Stretching zero-point energy of HBeI

Consider the 2 bonds of HBeI, leaving out all other motion: 1 is Be–I (2.173 Å, a = 1.28 Å⁻¹); 2 is Be–H (1.323 Å, a = 1.39 Å⁻¹). With Δrᵢ a bond's extension and aᵢ its Morse parameter, let xᵢ = aᵢΔrᵢ ∈ ℝ, pᵢ = −i∂/∂xᵢ and yᵢ = 1 − exp(−xᵢ). Wilson's kinetic matrix and B3LYP/def2-TZVPP force constants, rounded and without couplings under 0.4%, give symmetric matrices g and f. In cm⁻¹, H = p·gp + y·fy, with

p·gp = 3.28p₁² + 35.9p₂² − 6.7p₁p₂,
y·fy = 30200y₁² + 32900y₂².

Bound its lowest eigenvalue E. All claims are about this model, not about experiment.

Bounds, including any figure marked "at least" or "at most", are rounded outwards (lower ones down, upper ones up); within lower bounds, ε and d·η/2 are rounded up, and the bonds' energies down, while the full N is shrunk slightly. The percentages below come from the printed numbers.

Uncoupled, each bond would be a Morse oscillator with energy √(gᵢᵢfᵢᵢ) − gᵢᵢ/4, in all 313.912 + 1077.814 = 1391.726. Since |2gᵢⱼpᵢpⱼ| ≤ ε(gᵢᵢpᵢ² + gⱼⱼpⱼ²) for ε = |gᵢⱼ|/√(gᵢᵢgⱼⱼ), and likewise for f, paying for the cross terms leaves the shares (0.691, 0.691) of the gᵢᵢ and (1, 1) of the fᵢᵢ. So E ≥ 261.05 + 897.2 = 1158.25, and with one quantum in bond 1 the next level is at least 1676.97.

Completing a square with any vector field F(x) gives p·gp ≥ div F − F·g⁻¹F. Take F = N(y − η) for a matrix N with diagonal d, so that div F = Σdᵢ(1 − yᵢ), and put η = f⁻¹d/2. What remains is a quadratic form, and

E ≥ tr N − d·η/2 whenever f − Nᵀg⁻¹N ⪰ 0.

For N = diag(221.1, 979.2) that matrix has the pivots 13700, 0.943, and E ≥ 1200.3 − 7.70. The choice N = √(gf) makes the matrix vanish. Its trace is half the sum of the harmonic frequencies 596.1, 2183.0, which before their rounding is at least 1389.548. It has d = (305.42, 1084.13) and η = (0.00506, 0.0165), whose unrounded values give d·η/2 ≤ 9.704. A rounded version that passes the test exactly is N = [305.41, −79.32; −72.81, 1084.11], which gives 1379.817.

From above, take the product of exp(−bᵢ(1 − mᵢ)xᵢ + bᵢyᵢ), with b = (95.95, 30.27) and means ⟨y⟩ = m = (0.00521, 0.0165). Its energy is 690.92 (kinetic) + 691.03 (variances) + 9.78 (m·fm). Ritz's method multiplies it by polynomials in y. Each distance below is to the best opposite bound, 1379.8721 or 1379.8758, relative to the anharmonic correction 9.704.

method | bound | distance | time
N diagonal | ≥ 1192.60 | 1930% | 20 ms
N full (4 entries) | ≥ 1379.844 | 0.33% | 2 ms
degree 0 (1 function) | ≤ 1391.8 | 123% | 10 ms
degree 2 (6 functions) | ≤ 1380.13 | 2.7% | 10 ms
degree 4 (15 functions) | ≤ 1379.883 | 0.11% | 20 ms
degree 6 (28 functions) | ≤ 1379.8758 | 0.038% | 10 ms

Temple's inequality, with the variance 1.069 at degree 6 and the next level's bound 1676.97, gives E ≥ 1379.8721. That beats the full N. So 1379.8721 ≤ E ≤ 1379.8758 for HBeI, and the uncoupled value is too high by at least 11.

Relative to the diagonal, bonds 1 and 2 are coupled by −0.309 in g and 0 in f, and their y's have correlation −0.132 in the Ritz state. Ignoring it costs at most 190 from below (N diagonal) and at most 12 from above (a product).

For other masses, recalculate the full N, and the Ritz value at degree 6 with b and m adapted to the new g. A deuteron on bond 2 makes g₂₂ = 19.75 and 1094.476 ≤ E ≤ 1094.530.

Gaps and ratios use the printed bounds unless stated. Intermediate decimals and uncertified values are each rounded from full precision. The final lower bound is from Temple's inequality. The rounded N that is printed proves less.